H₇⁶⁺ as a centred octahedron: a lower bound from the local energy of a combination of Slater functions

An electron moves around these fixed nuclei, with positions (x, y, z) in bohr:
  1: charge 1 at (0, 0, 0)
  2: charge 1 at (4, 0, 0)
  3: charge 1 at (0, 4, 0)
  4: charge 1 at (−4, 0, 0)
  5: charge 1 at (0, −4, 0)
  6: charge 1 at (0, 0, 4)
  7: charge 1 at (0, 0, −4)
E is the ground-state energy. In atomic units, without the constant repulsion between the nuclei, H = −∇²/2 + V, where V is the sum over the nuclei of −(charge)/(distance from the nucleus). Write Δ for ∇².
A variational calculation with many Gaussians gives E ≈ −2.0035 (computed). The task is to prove a lower bound without a basis set.

Terms that are alike share a coefficient, and are written as sums:
  Σ is over all the nuclei
  Σ_A is over nucleus 1
  Σ_B is over nuclei 2, 3, 4, 5, 6 and 7
  Σ_K is over the pairs (1, 2), (1, 3), (1, 4), (1, 5), (1, 6) and (1, 7), 4.0 apart
  Σ_L is over the pairs (2, 3), (2, 5), (2, 6), (2, 7), (3, 4), (3, 6), (3, 7), (4, 5), (4, 6), (4, 7), (5, 6) and (5, 7), 5.7 apart
  Σ_T is over the triples (1, 2, 3), (1, 2, 5), (1, 2, 6), (1, 2, 7), (1, 3, 4), (1, 3, 6), (1, 3, 7), (1, 4, 5), (1, 4, 6), (1, 4, 7), (1, 5, 6) and (1, 5, 7)
  Σ_U is over the triples (2, 3, 6), (2, 3, 7), (2, 5, 6), (2, 5, 7), (3, 4, 6), (3, 4, 7), (4, 5, 6) and (4, 5, 7)
Inside a sum, a, b and d are the electron's distances from the first, second and third nucleus. So |∇a| = 1 and Δa = 2/a, and c = ∇a·∇b is the cosine of the angle between the directions to the two nuclei. Also r² = x² + y² + z².

For a positive function P, which may have cusps but no kink across a surface, the local energy of φ = P is
  W = Hφ/φ = V − ΔP/(2P).
For any state ψ, integration by parts gives ⟨ψ|H − W|ψ⟩ = ∫|∇ψ − ψ∇φ/φ|²/2 ≥ 0, so E ≥ inf W (Barta's inequality). If P is a linear combination of fixed functions, W ≥ a given bound is one linear constraint on the coefficients for each point, so the best bound comes from linear programs, and needs no integrals. Only a few constraints are active. Adding a multiple of f to P changes W at the rate ((V − W)f − Δf/2)/P. The sum of these rates, weighted by the active constraints' Lagrange multipliers, is the rate at which the best bound starts to change, so it gives the coefficient's sign. The exception is an f that outgrows P far away, as a negative coefficient would then make P negative. Limits are for ε → 0⁺. Where W diverges, the constraint is that its leading coefficient is not negative, and the rates are those of that coefficient. The rates use the printed coefficients. Multipliers and optimized values are only computed. The multipliers add up to 1, apart from those where W diverges, and negligible ones are left out. “Proved” means that P > 0 and W ≥ the bound were verified for all configurations by interval arithmetic on boxes, with 1/r as a coordinate far away, and with each pole bounded through its coefficient. Proved bounds are rounded down, and the gaps and their percentages come from the bounds and E as printed.

Far away, W tends to −k²/2 if P falls off as exp(−kr), so the bound can only approach E if k ≤ √(−2E) ≈ 2.00. Start with equal orbitals on all the nuclei, P = Σ(exp(−1.8a)). At a nucleus, W has a pole with coefficient 1.8/P minus the charge. For one nucleus of each kind:
  nucleus 1: P ≈ 1.004, coefficient 0.793
  nucleus 2: P ≈ 1.001, coefficient 0.798
No pole is negative, and E ≥ −2.82 is proved, which leaves a gap of 0.82 to the computed E. W is lowest at (1.7, 1.7, 0), 2.4 from nucleus 1, which is constraint (1).

Each new term comes from a scan of simple ones, with exponents and constants sized from the variational calculation. Every candidate in turn is added, with all the coefficients roughly optimized, and is set aside if that fails or makes them very large. One of the rest is picked by how close its bound comes to the computed E, with a penalty for a long formula. The other candidates shown are sampled afterwards, favouring those that gain, but leaving out any that beat it or nearly tie. Pairs of the candidates shown are tried too, though some may be skipped. A pair is kept only if it looks clearly better than those tried that include the term picked and have no tiny coefficient. The search also tries dropping a term that it added earlier. These tries are reported only when they are adopted.

Round 1. About 70 candidates are tried for a term βf, including these:
  f = Σ_K((a + b) exp(−0.9a − 0.9b)), Δf = Σ_K((2/a − 1.8(a + b)/a + 2/b − 1.8(a + b)/b − 3.6(1 + c) + 1.62(1 + c)(a + b)) exp(−0.9a − 0.9b)). It outgrows P far away, so β ≥ 0.
  f = Σ_L((a − b) exp(−1.8a) + (b − a) exp(−1.8b)), Δf = Σ_L((2/a − 2/b − 7.2 + 3.6b/a + 3.24a − 3.24b + 3.6c) exp(−1.8a) + (−2/a + 2/b − 7.2 + 3.6a/b − 3.24a + 3.24b + 3.6c) exp(−1.8b)).
  f = Σ_L(exp(−1.8b)/(1 + a) + exp(−1.8a)/(1 + b)), Δf = Σ_L((−3.6/(a(1 + b)) + 3.24/(1 + b) − 2/(b(1 + b)²) + 3.6c/(1 + b)² + 2/(1 + b)³) exp(−1.8a) + (−3.6/(b(1 + a)) + 3.24/(1 + a) − 2/(a(1 + a)²) + 3.6c/(1 + a)² + 2/(1 + a)³) exp(−1.8b)).
  f = Σ_T(exp(−0.6a − 0.6b − 0.6d)).
  f = Σ_L(exp(−1.44a − 0.36b) + exp(−0.36a − 1.44b)), Δf = Σ_L((−2.88/a − 0.72/b + 0.1296(17 + 8c)) exp(−1.44a − 0.36b) + (−0.72/a − 2.88/b + 0.1296(17 + 8c)) exp(−0.36a − 1.44b)).
With all the coefficients optimized again:
  f | rate at (1) | best β | bound
  Σ_K((a + b) exp(−0.9a − 0.9b)) | 4.6 | 1.5 | −2.15
  Σ_L((a − b) exp(−1.8a) + (b − a) exp(−1.8b)) | 4.0 | 0.036 | −2.70
  Σ_L(exp(−1.8b)/(1 + a) + exp(−1.8a)/(1 + b)) | 0.030 | no gain (meaning under about 1% of what is left to gain)
  Σ_T(exp(−0.6a − 0.6b − 0.6d)) | 0.88 | 7.3 | −2.19
  Σ_L(exp(−1.44a − 0.36b) + exp(−0.36a − 1.44b)) | 0.71 | 2.0 | −2.65
Keep Σ_K((a + b) exp(−0.9a − 0.9b)), so that P = Σ(exp(−1.8a)) + β Σ_K((a + b) exp(−0.9a − 0.9b)).
With β = 1.6, E ≥ −2.148 is proved, which leaves a gap of 0.14.
At the optimum, the active constraint is:
  (1) (0.46, 0.46, 0.46), 0.80 from nucleus 1: multiplier 1

Round 2. About 70 candidates are tried for a term γf, including these:
  f = Σ_B(a² exp(−3a)), Δf = Σ_B((6 − 18a + 9a²) exp(−3a)).
  f = Σ_B(a exp(−3a)), Δf = Σ_B((2/a − 12 + 9a) exp(−3a)).
  f = Σ_K(b exp(−1.8a)), Δf = Σ_K((2/b − 3.6b/a + 3.24b − 3.6c) exp(−1.8a)).
  f = Σ_K((a − b)² exp(−0.9a − 0.9b)), Δf = Σ_K((4(a − b)/a − 1.8(a − b)²/a − 4(a − b)/b − 1.8(a − b)²/b + 4(1 − c) + 1.62(1 + c)(a − b)²) exp(−0.9a − 0.9b)).
  f = Σ_B(exp(−1.8a)), Δf = Σ_B((3.24 − 3.6/a) exp(−1.8a)).
  f = Σ_T(exp(−0.6a − 0.6b − 0.6d)).
With all the coefficients optimized again:
  f | rate at (1) | best γ | bound
  Σ_B(a² exp(−3a)) | −0.0029 | −0.67 | −2.145
  Σ_B(a exp(−3a)) | −0.00098 | no gain
  Σ_K(b exp(−1.8a)) | 0.20 | 0.46 | −2.137
  Σ_K((a − b)² exp(−0.9a − 0.9b)) | 0.28 | 4.5 | −2.059
  Σ_B(exp(−1.8a)) | −0.011 | −0.91 | −2.137
  Σ_T(exp(−0.6a − 0.6b − 0.6d)) | −0.0042 | −23 | −2.091
Keep Σ_K((a − b)² exp(−0.9a − 0.9b)), so that P = Σ(exp(−1.8a)) + β Σ_K((a + b) exp(−0.9a − 0.9b)) + γ Σ_K((a − b)² exp(−0.9a − 0.9b)).
With γ = 4 and β = 19, E ≥ −2.06 is proved, which leaves a gap of 0.057.
At the optimum, the active constraints are:
  (1) (1, 0, 0), 1.0 from nucleus 1: multiplier 0.81
  (2) (5.3, 0, 0), 1.3 from nucleus 2: multiplier 0.19

Round 3. So far k = 1.8. Try other values in P = Σ(exp(−ka)) + β Σ_K((a + b) exp(−0.5ka − 0.5kb)) + γ Σ_K((a − b)² exp(−0.5ka − 0.5kb)), optimizing the coefficients for each:
  k = 1.4: −2.098
  k = 1.6: set aside (meaning that the optimization failed, or made a coefficient far larger)
  k = 1.7: −2.058
  k = 1.8: −2.059
  k = 2: −2.293
Keep k = 1.7, so that P = Σ(exp(−1.7a)) + β Σ_K((a + b) exp(−0.85a − 0.85b)) + γ Σ_K((a − b)² exp(−0.85a − 0.85b)).
With γ = 4 and β = 16, E ≥ −2.059 is proved, which leaves a gap of 0.056.
At the optimum, the active constraints are:
  (1) (1.2, 0, 0), 1.2 from nucleus 1: multiplier 1
  (2) (ε, 0, 0), on nucleus 1: the coefficient of 1/ε in W, multiplier 0.25

Round 4. About 70 candidates are tried for a term δf, including these:
  f = Σ_K((a² − b²) exp(−3a)), Δf = Σ_K((−18a + 6b²/a + 9a² − 9b² + 12bc) exp(−3a)).
  f = Σ_A(exp(−1.7a)/(1 + a)), Δf = Σ_A((−3.4/(a(1 + a)) + 2.89/(1 + a) − 2/(a(1 + a)²) + 3.4/(1 + a)² + 2/(1 + a)³) exp(−1.7a)).
  f = Σ_L(exp(−0.34a − 1.36b) + exp(−1.36a − 0.34b)), Δf = Σ_L((−0.68/a − 2.72/b + 0.1156(17 + 8c)) exp(−0.34a − 1.36b) + (−2.72/a − 0.68/b + 0.1156(17 + 8c)) exp(−1.36a − 0.34b)).
  f = Σ_L(exp(−0.85a − 0.85b)/(a + b)), Δf = Σ_L((−1.7/(a(a + b)) − 1.7/(b(a + b)) + 1.445(1 + c)/(a + b) − 2/(a(a + b)²) − 2/(b(a + b)²) + 3.4(1 + c)/(a + b)² + 4(1 + c)/(a + b)³) exp(−0.85a − 0.85b)).
  f = Σ_L(exp(−1.5a − 1.5b)), Δf = Σ_L((−3/a − 3/b + 4.5 + 4.5c) exp(−1.5a − 1.5b)).
  f = Σ_U(abd exp(−0.57a − 0.57b − 0.57d)).
With all the coefficients optimized again:
  f | rates at (1), (2) | weighted sum | best δ | bound
  Σ_K((a² − b²) exp(−3a)) | 0.71, −7.2 | −1.1 | −0.0045 | −2.057
  Σ_A(exp(−1.7a)/(1 + a)) | −0.0064, 0.064 | 0.0096 | 0.55 | −2.057
  Σ_L(exp(−0.34a − 1.36b) + exp(−1.36a − 0.34b)) | −0.0030, −0.0010 | −0.0033 | −2.5 | −2.045
  Σ_L(exp(−0.85a − 0.85b)/(a + b)) | −0.00013, −0.000063 | −0.00015 | −130 | −2.039
  Σ_L(exp(−1.5a − 1.5b)) | −0.000018, −0.0000028 | −0.000019 | −860 | −2.044
  Σ_U(abd exp(−0.57a − 0.57b − 0.57d)) | −0.0056, −0.021 | −0.011 | no gain
Keep Σ_L(exp(−0.85a − 0.85b)/(a + b)), so that P = Σ(exp(−1.7a)) + β Σ_K((a + b) exp(−0.85a − 0.85b)) + γ Σ_K((a − b)² exp(−0.85a − 0.85b)) + δ Σ_L(exp(−0.85a − 0.85b)/(a + b)).
With δ = −120, γ = 3.6 and β = 15.3, E ≥ −2.04 is proved, which leaves a gap of 0.037.
At the optimum, the active constraints are:
  (1) (1.3, 0, 0), 1.3 from nucleus 1: multiplier 0.78
  (2) (2.5, 0, 2.5), 2.9 from nuclei 2 and 6: multiplier 0.12
  (3) (0, 0, 0.2), 0.20 from nucleus 1: multiplier 0.1

Round 5. About 70 candidates are tried for a term ηf, including these:
  f = Σ_A(exp(−3a)), Δf = Σ_A((9 − 6/a) exp(−3a)).
  f = Σ_L(exp(−0.34a − 1.36b) + exp(−1.36a − 0.34b)).
  f = Σ_K(exp(−1.5a − 1.5b)), Δf = Σ_K((−3/a − 3/b + 4.5 + 4.5c) exp(−1.5a − 1.5b)).
  f = Σ_B(a exp(−3a)).
  f = Σ_K(exp(−0.34a − 1.36b)), Δf = Σ_K((−0.68/a − 2.72/b + 0.1156(17 + 8c)) exp(−0.34a − 1.36b)).
With all the coefficients optimized again:
  f | rates at (1), (2), (3) | weighted sum | best η | bound
  Σ_A(exp(−3a)) | −0.0071, −0.000094, 0.16 | 0.010 | 0.36 | −2.038
  Σ_L(exp(−0.34a − 1.36b) + exp(−1.36a − 0.34b)) | −0.0034, 0.0031, −0.0067 | −0.0030 | −2.4 | −2.032
  Σ_K(exp(−1.5a − 1.5b)) | 0.00025, −0.00022, 0.00073 | 0.00024 | 110 | −2.033
  Σ_B(a exp(−3a)) | −0.00034, −0.0023, −0.000057 | −0.00055 | −1.5 | −2.038
  Σ_K(exp(−0.34a − 1.36b)) | −0.0010, −0.0019, −0.0041 | −0.0014 | −4.8 | −2.030
Keep Σ_K(exp(−0.34a − 1.36b)), so that P = Σ(exp(−1.7a)) + β Σ_K((a + b) exp(−0.85a − 0.85b)) + γ Σ_K((a − b)² exp(−0.85a − 0.85b)) + δ Σ_L(exp(−0.85a − 0.85b)/(a + b)) + η Σ_K(exp(−0.34a − 1.36b)).
With η = −4.8, δ = −80, γ = 2.14 and β = 9.8, E ≥ −2.031 is proved, which leaves a gap of 0.028.

Round 6. About 70 candidates are tried for a term ζf, including these:
  f = Σ_A(exp(−3a)).
  f = Σ_U(exp(−0.57a − 0.57b − 0.57d)).
  f = Σ_L(b exp(−1.7a) + a exp(−1.7b)), Δf = Σ_L((2/b − 3.4b/a + 2.89b − 3.4c) exp(−1.7a) + (2/a − 3.4a/b + 2.89a − 3.4c) exp(−1.7b)).
  f = Σ_K(a² exp(−1.7b)), Δf = Σ_K((6 − 3.4a²/b + 2.89a² − 6.8ac) exp(−1.7b)). It outgrows P far away, so ζ ≥ 0.
With all the coefficients optimized again:
  f | best ζ | bound
  Σ_A(exp(−3a)) | −0.11 | −2.0287
  Σ_U(exp(−0.57a − 0.57b − 0.57d)) | −24 | −2.0253
  Σ_L(b exp(−1.7a) + a exp(−1.7b)) | 0.011 | −2.0296
  Σ_K(a² exp(−1.7b)) | no gain
Keep Σ_U(exp(−0.57a − 0.57b − 0.57d)), so that P = Σ(exp(−1.7a)) + β Σ_K((a + b) exp(−0.85a − 0.85b)) + γ Σ_K((a − b)² exp(−0.85a − 0.85b)) + δ Σ_L(exp(−0.85a − 0.85b)/(a + b)) + η Σ_K(exp(−0.34a − 1.36b)) + ζ Σ_U(exp(−0.57a − 0.57b − 0.57d)).
With ζ = −24, η = −5, δ = −27, γ = 1.6 and β = 8.44, E ≥ −2.026 is proved, which leaves a gap of 0.023.

Round 7. About 60 candidates are tried for a term κf, including these:
  f = Σ_K((a² − b²) exp(−3a)).
  f = r² exp(−1.7√(2 + r²)), Δf = (6 + 2.89r⁴/(2 + r²) + 1.7r⁴/((2 + r²)√(2 + r²)) − 11.9r²/√(2 + r²)) exp(−1.7√(2 + r²)). It outgrows P far away, so κ ≥ 0.
  f = Σ_K(ab exp(−1.5a − 1.5b)), Δf = Σ_K((2a/b + 2b/a − 6a − 6b + 2c + 4.5ab − 3ac − 3bc + 4.5abc) exp(−1.5a − 1.5b)).
  f = Σ_U(abd exp(−0.57a − 0.57b − 0.57d)).
  f = Σ_K(exp(−0.85a − 0.85b)), Δf = Σ_K((−1.7/a − 1.7/b + 1.445(1 + c)) exp(−0.85a − 0.85b)).
  f = Σ_K(exp(−0.85a − 1.7b)), Δf = Σ_K((−1.7/a − 3.4/b + 0.7225(5 + 4c)) exp(−0.85a − 1.7b)).
  f = Σ_L((a − b) exp(−1.7a) + (b − a) exp(−1.7b)), Δf = Σ_L((2/a − 3.4(a − b)/a − 2/b + 3.4(c − 1) + 2.89(a − b)) exp(−1.7a) + (−2/a + 2/b − 3.4(b − a)/b + 3.4(c − 1) + 2.89(b − a)) exp(−1.7b)).
With all the coefficients optimized again:
  f | best κ | bound
  Σ_K((a² − b²) exp(−3a)) | 0.00091 | −2.0248
  r² exp(−1.7√(2 + r²)) | no gain
  Σ_K(ab exp(−1.5a − 1.5b)) | 5.1 | −2.0230
  Σ_U(abd exp(−0.57a − 0.57b − 0.57d)) | no gain
  Σ_K(exp(−0.85a − 0.85b)) | 2.0 | −2.0236
  Σ_K(exp(−0.85a − 1.7b)) | 9.7 | −2.0196
  Σ_L((a − b) exp(−1.7a) + (b − a) exp(−1.7b)) | no gain
Keep Σ_K(exp(−0.85a − 1.7b)), so that P = Σ(exp(−1.7a)) + β Σ_K((a + b) exp(−0.85a − 0.85b)) + γ Σ_K((a − b)² exp(−0.85a − 0.85b)) + δ Σ_L(exp(−0.85a − 0.85b)/(a + b)) + η Σ_K(exp(−0.34a − 1.36b)) + ζ Σ_U(exp(−0.57a − 0.57b − 0.57d)) + κ Σ_K(exp(−0.85a − 1.7b)).
With κ = 10, ζ = −20, η = −7.2, δ = −18, γ = 1.37 and β = 7.1, E ≥ −2.0201 is proved, which leaves a gap of 0.017.

In all, P = Σ(exp(−1.7a)) + 7.1 Σ_K((a + b) exp(−0.85a − 0.85b)) + 1.37 Σ_K((a − b)² exp(−0.85a − 0.85b)) − 18 Σ_L(exp(−0.85a − 0.85b)/(a + b)) − 7.2 Σ_K(exp(−0.34a − 1.36b)) − 20 Σ_U(exp(−0.57a − 0.57b − 0.57d)) + 10 Σ_K(exp(−0.85a − 1.7b))
gives E ≥ −2.0201. The gap is 0.83% of the binding energy, −E.